Random springs in a harmonic cross-linked ladder: the zero-point energy

Atoms of mass 1 on the infinite cross-linked ladder (two legs, with both diagonals in every square) have one displacement x each. A site has 2 leg bonds, 1 rung bond and 2 diagonal bonds. A bond costs ½K(x_i − x_j)², with K = 2 (leg), 1 (rung) and 2 (diagonal). Independently, with probability 1/2, each diagonal bond has its stiffness multiplied by 3.
Bound the quantum ground-state energy per atom, e, with ħ = 1.

Bounds and ranges, including those in percent, are rounded outwards (lower ends down, upper ends up). Gaps and other percentages come from the printed bounds.

Let ξ = 1 or 3 be the factor on a diagonal bond's stiffness, so that ξ_k = ⟨ξᵏ⟩ = 2, 5, 14, 41. With D the force-constant matrix in mass-weighted coordinates, e = ½ tr √D per atom. This is 1.42715 to 1.42721 if every ξ = 1, and 1.94717 to 1.94724 if every ξ = 3. It is jointly concave in the ξ's and, as a trace norm, jointly convex in their square roots. By Jensen's inequality, the uniform crystal with ξ = 2 gives e ≤ 1.7103, and that with ξ = 1.866 ≤ ⟨√ξ⟩² gives e ≥ 1.6755. Raising one ξ lowers D^(−1/2), and with it the slope of e in any other, so e is also concave in the probability. Two pure domains thus give e ≥ 1/2 × 1.42715 + 1/2 × 1.94717 ≥ 1.6871.

At most μ₀ = 1 mode per atom can have ω > 0. The moments μ_k = tr Dᵏ per atom are sums over closed walks on the springs. Staying on one has the weight K(1/m_i + 1/m_j), and stepping to another at the same atom ±K/m. Using one diagonal bond j times brings a factor ξ_j:
μ₁ = 5 + 4ξ₁ = 13
μ₂ = 34 + 40ξ₁ + 16ξ₂ + 8ξ₁² = 226
μ₃ = 260 + 360ξ₁ + 240ξ₂ + 120ξ₁² + 64ξ₃ + 96ξ₁ξ₂ = 4516
μ₄ = 2120 + 3200ξ₁ + 2720ξ₂ + 1600ξ₁² + 1280ξ₃ + 1920ξ₁ξ₂ + 256ξ₄ + 512ξ₁ξ₃ + 288ξ₂² + 64ξ₁²ξ₂ = 98952

Now 2e sums ω over the modes, and μ_k sums ω²ᵏ. By Hölder's inequality, e ≤ ½√(μ₀μ₁) ≤ 1.8028 and e ≥ ½√(μ₁³/μ₂) ≥ 1.5589. Polynomials that are nonnegative for ω ≥ 0 and have no odd power beyond ω, summed over the modes, do better:
(ω − 3)²(ω − 5)²(ω² + 16ω + 79) = ω⁶ − 83ω⁴ + 3811ω² − 15360ω + 17775 ≥ 0, so 30720e ≤ 17775μ₀ + 3811μ₁ − 83μ₂ + μ₃, or e ≤ 1.7278.
ω(ω − 3)²(ω − 5)²(79ω³ + 1264ω² + 7201ω + 15360) = 79ω⁸ − 5597ω⁶ + 145549ω⁴ − 2066175ω² + 3456000ω ≥ 0, so 6912000e ≥ 2066175μ₁ − 145549μ₂ + 5597μ₃ − 79μ₄, or e ≥ 1.6529.

Such polynomials with n double roots need the moments up to μ_2n, and the best roots are Gauss nodes. The moments are exact, from an expansion in the fluctuations of ξ with the listed number of terms.
n | μ_2n/μ_(2n−1) | terms | e ≥ | e ≤ | gap/upper bound | seconds from n − 1 to n
2 | 21.9 | 45 | 1.656 | 1.724 | 3.9% | 0.002
3 | 24.3 | 173 | 1.672 | 1.706 | 2.0% | 0.002
4 | 25.6 | 608 | 1.6812 | 1.6992 | 1.1% | 0.004
5 | 26.4 | 1985 | 1.6850 | 1.6970 | 0.71% | 0.007
6 | 27.0 | 6178 | 1.6870 | 1.6955 | 0.50% | 0.02
8 | 27.7 | 54810 | 1.6893 | 1.6942 | 0.29% | 0.2
10 | 28.2 | 456379 | 1.6903 | 1.6935 | 0.19% | 2
12 | 28.5 | 3660696 | 1.69095 | 1.69313 | 0.13% | 26
In all, 1.69095 ≤ e ≤ 1.69313.

The random mixture lies 0.2% to 0.4% above two pure domains. At other probabilities, with n = 11:
probability | μ₁ | μ₂ | e ≥ | e ≤ | excess over domains
0.1 | 9.8 | 122.32 | 1.47935 | 1.48189 | 0.009% to 0.186%
0.25 | 11 | 160 | 1.55930 | 1.56192 | 0.1% to 0.4%
0.75 | 15 | 296 | 1.81956 | 1.82203 | 0.1% to 0.3%
0.9 | 16.2 | 339.92 | 1.89561 | 1.89797 | 0.01% to 0.15%